Josephson-coupled rotors on an open chain of six sites

Each site has an angle θᵢ of period 2π, with Lᵢ = −i∂/∂θᵢ and θᵢⱼ = θᵢ − θⱼ. Enclose the lowest eigenvalue E₀ of
  (a) H = L₁² + L₂² + L₃² + L₄² + L₅² + L₆² − 20 cos θ₁₂ − 30 cos θ₂₃ − 30 cos θ₃₄ − 30 cos θ₄₅ − 20 cos θ₅₆
  (b) H = L₁² + L₂² + L₃² + L₄² + L₅² + L₆² − 30 cos θ₁₂ − 6 cos θ₂₃ − 6 cos θ₃₄ − 6 cos θ₄₅ − 30 cos θ₅₆
  (c) H = 2L₁² + L₂² + L₃² + 3L₄² + 2L₅² + 3L₆² − 20 cos θ₁₂ − 6 cos θ₂₃ − 6 cos θ₃₄ − 6 cos θ₄₅ − 6 cos θ₅₆
  (d) H = 2L₁² + L₂² + L₃² + L₄² + L₅² + 2L₆² − 6 cos θ₁₂ − 6 cos θ₂₃ − 16 cos θ₃₄ − 6 cos θ₄₅ − 6 cos θ₅₆

Bounds are rounded outwards (lower ones down, upper ones up). Percentages come from the rounded numbers as printed.

(a) For positive ψ, the least value of Hψ/ψ is a lower bound (Barta). Take ln ψ = (3/2) cos θ₁₂ + 2 cos θ₂₃ + 2 cos θ₃₄ + 2 cos θ₄₅ + (3/2) cos θ₅₆. With aᵢⱼ for its coefficients and sᵢ = Σⱼ aᵢⱼ, Lᵢ²ψ/ψ = Σⱼ aᵢⱼ cos θᵢⱼ − (Σⱼ aᵢⱼ sin θᵢⱼ)², and by Cauchy–Schwarz the square is at most sᵢΣⱼ aᵢⱼ sin²θᵢⱼ. The sites have s = 3/2, 7/2, 4, 4, 7/2, 3/2. For H = Σ CᵢLᵢ² − Σ Jᵢⱼ cos θᵢⱼ, a bond with cosine c then contributes at least −aᵢⱼ(Cᵢsᵢ + Cⱼsⱼ)(1 − c²) − [Jᵢⱼ − aᵢⱼ(Cᵢ + Cⱼ)]c:
  1–2, 5–6: −(15/2)(1 − c²) − 17c ≥ −17, at c = 1
  2–3, 4–5: −15(1 − c²) − 26c ≥ −394/15, at c = 13/15
  3–4: −16(1 − c²) − 26c ≥ −425/16, at c = 13/16
Adding the minima, E₀ ≥ −113.0959.

For an upper bound, take cos⁸(θ₁₂/2) cos¹⁰(θ₂₃/2) cos¹⁰(θ₃₄/2) cos¹⁰(θ₄₅/2) cos⁸(θ₅₆/2). These bonds form a tree, so their angles are independent. A power n has ⟨cos θ⟩ = n/(n + 1), and adds n²/(8n − 4) to ⟨L²⟩ at each end. So ⟨H⟩ = 2·(16/15) + 2·(25/19) + 2·(25/19) + 2·(25/19) + 2·(16/15) − 20·(8/9) − 30·(10/11) − 30·(10/11) − 30·(10/11) − 20·(8/9) ≤ −105.2123.

Hence −113.0959 ≤ E₀ ≤ −105.2123, a gap of 32% of the trial energy's height above the classical minimum (130 − 105.2123 = 24.7877).

(b) Take ln ψ = (5/2) cos θ₁₂ + (1/2) cos θ₂₃ + cos θ₃₄ + (1/2) cos θ₄₅ + (5/2) cos θ₅₆. The sites have s = 5/2, 3, 3/2, 3/2, 3, 5/2. The bonds give
  1–2, 5–6: −(55/4)(1 − c²) − 25c ≥ −1105/44, at c = 10/11
  2–3, 4–5: −(9/4)(1 − c²) − 5c ≥ −5, at c = 1
  3–4: −3(1 − c²) − 4c ≥ −13/3, at c = 2/3
Adding the minima, E₀ ≥ −4261/66 ≥ −64.5607.

For an upper bound, take cos¹⁰(θ₁₂/2) cos⁴(θ₂₃/2) cos⁴(θ₃₄/2) cos⁴(θ₄₅/2) cos¹⁰(θ₅₆/2). So ⟨H⟩ = 2·(25/19) + 2·(4/7) + 2·(4/7) + 2·(4/7) + 2·(25/19) − 30·(10/11) − 6·(4/5) − 6·(4/5) − 6·(4/5) − 30·(10/11) ≤ −60.2537.

Hence −64.5607 ≤ E₀ ≤ −60.2537, a gap of 24% of the trial energy's height above the classical minimum (78 − 60.2537 = 17.7463).

(c) Take ln ψ = (3/2) cos θ₁₂ + (1/2) cos θ₂₃ + (1/2) cos θ₃₄ + (1/2) cos θ₄₅ + (1/2) cos θ₅₆. The sites have s = 3/2, 2, 1, 1, 1, 1/2. The bonds give
  1–2: −(15/2)(1 − c²) − (31/2)c ≥ −31/2, at c = 1
  2–3: −(3/2)(1 − c²) − 5c ≥ −5, at c = 1
  3–4: −2(1 − c²) − 4c ≥ −4, at c = 1
  4–5: −(5/2)(1 − c²) − (7/2)c ≥ −149/40, at c = 7/10
  5–6: −(7/4)(1 − c²) − (7/2)c ≥ −7/2, at c = 1
Adding the minima, E₀ ≥ −31.725.

For an upper bound, take cos⁶(θ₁₂/2) cos⁴(θ₂₃/2) cos²(θ₃₄/2) cos²(θ₄₅/2) cos²(θ₅₆/2). So ⟨H⟩ = 3·(9/11) + 2·(4/7) + 4·(1/3) + 5·(1/3) + 5·(1/3) − 20·(6/7) − 6·(4/5) − 6·(2/3) − 6·(2/3) − 6·(2/3) = −4237/165 ≤ −25.6787.

Hence −31.725 ≤ E₀ ≤ −25.6787, a gap of 33% of the trial energy's height above the classical minimum (44 − 25.6787 = 18.3213).

(d) Take ln ψ = cos θ₁₂ + (1/2) cos θ₂₃ + (3/2) cos θ₃₄ + (1/2) cos θ₄₅ + cos θ₅₆. The sites have s = 1, 3/2, 2, 2, 3/2, 1. The bonds give
  1–2, 5–6: −(7/2)(1 − c²) − 3c ≥ −29/7, at c = 3/7
  2–3, 4–5: −(7/4)(1 − c²) − 5c ≥ −5, at c = 1
  3–4: −6(1 − c²) − 13c ≥ −13, at c = 1
Adding the minima, E₀ ≥ −219/7 ≥ −31.2858.

For an upper bound, take cos⁴(θ₁₂/2) cos⁴(θ₂₃/2) cos⁸(θ₃₄/2) cos⁴(θ₄₅/2) cos⁴(θ₅₆/2). So ⟨H⟩ = 3·(4/7) + 2·(4/7) + 2·(16/15) + 2·(4/7) + 3·(4/7) − 6·(4/5) − 6·(4/5) − 16·(8/9) − 6·(4/5) − 6·(4/5) = −8056/315 ≤ −25.5746.

Hence −31.2858 ≤ E₀ ≤ −25.5746, a gap of 40% of the trial energy's height above the classical minimum (40 − 25.5746 = 14.4254).